Contact forces on a line: energy bounds for AABBC with masses 4 : 2 : 1

Particles on a continuous line, at zero total momentum, have H = Σpᵢ²/2mᵢ − Σgᵢⱼ δ(xᵢ − xⱼ), with ħ = 1, masses m_A = 4, m_B = 2 and m_C = 1, and couplings g_AA = 0, g_AB = 2, g_AC = 1, g_BB = −1 and g_BC = 3. Like particles are bosons. Bound the bottom E of the spectrum of AABBC, and test its stability.

Bounds given as decimals are rounded outwards (lower ones down, upper ones up), and decimal values of ε down. Percentages come from the printed numbers.

Pairs. If the kinetic energy is shared out as Σaᵢⱼpᵢⱼ², with pᵢⱼ conjugate to xᵢ − xⱼ, each attractive pair contributes at least −g²/4a. With μ the reduced mass, the naive a = 1/(8μ) drops the pairs' overall motion, and Hall and Post's a = (mᵢ + mⱼ)/(2μΣm) does not. Their optimized version also mixes spectators' momenta into each pᵢⱼ (particles are numbered alphabetically). Percentages are gaps to the best upper bound, relative to its size.
The attractive pairs AB, AC and BC get a = (3/32, 5/32, 3/16) and E ≥ 4 × (−32/3) + 2 × (−8/5) + 2 × (−12) = −1048/15 (177%), or a = (9/52, 25/104, 9/52) and E ≥ 4 × (−52/9) + 2 × (−26/25) + 2 × (−13) ≥ −51.20 (103%). With p₁₃ = (p₁ − p₃)/2 + (1/8)p₄, p₁₅ = (p₁ − p₅)/2 + (5/34)(p₂ + p₃ + p₄) and p₃₅ = (p₃ − p₅)/2 + (5/34)(p₁ + p₂) + (1/17)p₄, the shares can be a = (0.21619, 0.12658, 0.40214), rounded down, and E ≥ −33.65 (33%).

Orderings. Cut space into the orderings of the particles, and split each contact's g into shares y and y′ for the two orderings that meet there. In one ordering, give the particles numbers u that step up by y from left to right. Completing the squares |∂ᵢΨ + 2mᵢuᵢΨ|², with Σmu shifted to 0, absorbs those shares and leaves the energy ε = −2[Σmu² − (Σmu)²/Σm], so E ≥ min ε. One choice is y = g/2. Another is Barta's, 2mᵢuᵢ = −∂ᵢ ln ψ for ψ = exp(−Σκᵢⱼ|xᵢ − xⱼ|) with κ = μg, and then ε is ψ's local energy. Mirror images are counted together.
Here κ = 0 (AA), 8/3 (AB), 4/5 (AC), −1 (BB) and 2 (BC).
ordering | ε for y = g/2 | 2mu from ψ | its ε
AABBC | −119/13 | −92/15, −92/15, 13/3, 7/3, 28/5 | −1557/50
AABCB | −734/13 | −92/15, −92/15, 13/3, 8/5, 19/3 | −25.41
AACBB | −219/13 | −92/15, −92/15, −12/5, 25/3, 19/3 | −39.68
ABABC | −622/13 | −92/15, −1, −4/5, 7/3, 28/5 | −22.08
ABACB | −622/13 | −92/15, −1, −4/5, 8/5, 19/3 | −817/50
ABBAC | −161/13 | −92/15, −1, −3, 68/15, 28/5 | −25.46
ABBCA | −369/13 | −92/15, −1, −3, 4, 92/15 | −19.91
ABCAB | −782/13 | −92/15, −1, 0, 4/5, 19/3 | −753/50
ABCBA | −118 | −92/15, −1, 0, 1, 92/15 | −9.91
ACABB | −171/13 | −92/15, −4, −68/15, 25/3, 19/3 | −2133/50
ACBAB | −782/13 | −92/15, −4, 3, 4/5, 19/3 | −1253/50
BAABC | −254/13 | −19/3, −4/5, −4/5, 7/3, 28/5 | −27.23
BAACB | −254/13 | −19/3, −4/5, −4/5, 8/5, 19/3 | −21.50
BABAC | −462/13 | −19/3, −4/5, −3, 68/15, 28/5 | −30.61
BACAB | −22 | −19/3, −4/5, 0, 4/5, 19/3 | −20.22
BBAAC | −59/13 | −19/3, −25/3, 68/15, 68/15, 28/5 | −48.21
Halving is limited by ABCBA, where u = (0, 1, 5/2, 4, 5) and E ≥ −2[561/4 − (65/2)²/13] = −118 (367%). Barta's choice is limited by BBAAC, and gives E ≥ −48.21 (91%).

Best shares. Maximizing min ε, with y + y′ ≥ g at each contact, is a convex problem, whose solution is rounded here. The last column compares its multipliers with the orderings' probabilities in the best one-term trial state, each rounded so that they add up to 1.
ordering | y | ε | probability
AABBC | 0, 1.58, −0.5, 2.28 | −25.64 | 0.073 / 0.065
AABCB | 0, 1.35, 0.48, 0.72 | −25.74 | 0.055 / 0.052
AACBB | 0, −0.15, 2.52, −0.5 | −25.83 | 0.044 / 0.033
ABABC | 0.62, 0.42, 0.67, 2.05 | −25.82 | 0.086 / 0.090
ABACB | 0.46, 0.65, 0.85, 0.95 | −25.70 | 0.063 / 0.072
ABBAC | 0.87, −0.5, 1.33, 1.76 | −25.67 | 0.069 / 0.075
ABBCA | 0.89, −0.5, 2.46, −0.76 | −25.80 | 0.041 / 0.054
ABCAB | 0.52, 0.89, 0.15, 1.33 | −25.73 | 0.056 / 0.070
ABCBA | 0.67, 0.54, 0.54, 0.67 | −25.76 | 0.021 / 0.032
ACABB | −0.64, 1.15, 1.92, −0.5 | −25.67 | 0.049 / 0.040
ACBAB | −0.75, 2.11, 0.08, 1.11 | −25.80 | 0.056 / 0.060
BAABC | 1.38, 0, 0.98, 1.76 | −25.90 | 0.109 / 0.100
BAACB | 1.54, 0, 0.73, 1.24 | −25.69 | 0.076 / 0.080
BABAC | 1.13, 0.01, 1.02, 1.75 | −25.72 | 0.091 / 0.083
BACAB | 1.48, 0.27, 0.27, 1.48 | −25.67 | 0.036 / 0.039
BBAAC | −0.5, 1.99, 0, 1.64 | −25.75 | 0.075 / 0.055
So E ≥ −25.90, and with six decimals in y, E ≥ −25.75 (2.0%, 0.1 s).

Upper bounds. The state exp(−Σ c × gap between neighbours) is continuous if each rate c depends only on the two groups that the gap separates, and an ordering then has weight Π1/c, as does its mirror image.
Barta's ψ has c = 92/15 (A|ABBC), 19/3 (B|AABC), 28/5 (C|AABB), 184/15 (AA|BBC), 107/15 (AB|ABC), 152/15 (AC|ABB), 44/3 (BB|AAC) and 119/15 (BC|AAB), and the weighted mean of its unrounded ε gives E ≤ −24.27. Rates (7.2, 6.5, 5.2, 12, 8.6, 10, 13, 8.3) give −24.95, and a sum of six such terms gives −25.25 (5.8 s).

Result. The same method bounds the fragments, whose energies are the break-up thresholds. For the whole cluster, −25.75 ≤ E ≤ −25.25. The thresholds obey E(ABBC) ≥ −14.69, E(AABC) ≥ −13.04, E(AABB) ≥ −11.67 and E(ABC) + E(AB) ≥ −10.23, and the rest are no lower than the last, so AABBC is stable by at least 10.